Driven two-mode Jaynes–Cummings model: fourth level of a sector

A doublet (σz = ±1, σ₊ = σ₋† = |↑⟩⟨↓|) couples to untruncated oscillators a and b. In units of a's quantum,
H = a†a + 0.5b†b + 2.5σz + 0.4(abσ₊ + a†b†σ₋) + 0.5(σ₊ + σ₋).
Enclose the fourth-lowest eigenvalue E among the states that H connects to |0,0,↓⟩ (no quanta in a, none in b).

Bounds are rounded outwards (lower ones down, upper ones up). Gaps and percentage errors come from the printed numbers.

abσ₊ annihilates |0,0,↓⟩, and σ₊ and a†b†σ₋ alternately generate |0,0,↓⟩, |0,0,↑⟩, |1,1,↓⟩, |1,1,↑⟩, |2,2,↓⟩, …. In this chain d(n) = ⟨n|H|n⟩ and β(n) = ⟨n−1|H|n⟩², counting sites from 0.
|j,j,↓⟩: d(2j) = j + 0.5j − 2.5 = 1.5j − 2.5, β(2j) = 0.16j².
|j,j,↑⟩: d(2j+1) = j + 0.5j + 2.5 = 1.5j + 2.5, β(2j+1) = 0.25.
Thus d = −2.5, 2.5, −1, 4, 0.5, 5.5, 2, 7, … and β = 0, 0.25, 0.16, 0.25, 0.64, 0.25, 1.44, 0.25, ….

For any weight q > 0, a link can lower the energy by at most qψ(n)² + (β/q)ψ(n−1)², by a completed square. So H ≥ diag R, with R(n) = d(n) − q(n) − β(n+1)/q(n+1) and q(0) = 0. For the tail, q(2j) = 0.4j and q(2j+1) = 2.5 give
R(2j) = 1.5j − 2.5 − 0.4j − 0.1 = 1.1j − 2.6,
R(2j+1) = 1.5j + 2.5 − 2.5 − 0.4(j+1) = 1.1j − 0.4.
Beyond site 9, R(n) ≥ R(10) = 2.9 ≥ x = 1.586, so there the pivots of H − x, eliminated inwards by p(n) = d(n) − x − β(n+1)/p(n+1), are at least q(n). From q(10) = 2, rounding down:
p(9): 6.914 − 4/2 → 4.914
p(8): 1.914 − 0.25/4.914 → 1.863
p(7): 5.414 − 2.56/1.863 → 4.039
p(6): 0.414 − 0.25/4.039 → 0.352
p(5): 3.914 − 1.44/0.352 → −0.177
p(4): −1.086 + 0.25/0.177 → 0.326
p(3): 2.414 − 0.64/0.326 → 0.45
p(2): −2.586 − 0.25/0.45 → −3.142
p(1): 0.914 + 0.16/3.142 → 0.964
p(0): −4.086 − 0.25/0.964 → −4.346
With three negative pivots, Sylvester's law of inertia allows at most three levels below x, so E ≥ 1.586.

Cutting the chain after site 9 can only raise each level (Ritz). At x = 1.588, rounding up:
p(9): 6.912 → 6.912
p(8): 1.912 − 0.25/6.912 → 1.876
p(7): 5.412 − 2.56/1.876 → 4.048
p(6): 0.412 − 0.25/4.048 → 0.351
p(5): 3.912 − 1.44/0.351 → −0.19
p(4): −1.088 + 0.25/0.19 → 0.228
p(3): 2.412 − 0.64/0.228 → −0.395
p(2): −2.588 + 0.25/0.395 → −1.955
p(1): 0.912 + 0.16/1.955 → 0.994
p(0): −4.088 − 0.25/0.994 → −4.339
Four are negative, so E < 1.588.

Likewise, with more digits and enough sites to converge, for levels 1 to 5:
level | uncoupled | lower | upper
1 | −2.5 | −2.5506 | −2.5505
2 | −1 | −1.0958 | −1.0957
3 | 0.5 | 0.2788 | 0.2789
4 | 2 | 1.5868 | 1.5869
5 | 2.5 | 2.5918 | 2.5919
Levels 4 and 5 stay at least 1.00 apart.

Levels 3 to 5 have the mean spacing D ≈ 1.16. Each row is a separate certificate, whose pivots keep more digits than the worked ones.
last site kept | lower (pivots) | upper (chain cut there) | gap/D | time
3 | −0.40 (tail) | 4.06 | 3.8 | 3 ms
4 | 0.70 (tail) | 2.60 | 1.6 | 3 ms
6 | 1.552 | 1.644 | 0.079 | 3 ms
8 | 1.5863 | 1.5874 | 9.5e-4 | 3 ms
10 | 1.5868965 | 1.5868992 | 2.3e-6 | 4 ms
12 | 1.5868982787 | 1.5868982819 | 2.8e-9 | 5 ms
(tail): set by the least R further out.

The uncertified eigenvector's largest weights are 88.9% on |3,3,↓⟩ and 7.6% on |2,2,↑⟩, with ⟨a†a⟩ ≈ 2.92, ⟨b†b⟩ ≈ 2.92 and ⟨σz⟩ ≈ −0.818. Second-order perturbation theory about site 6 gives 2 − 1.44/3.5 − 0.25/5 ≈ 1.5386, which is too low by 4.2% of D.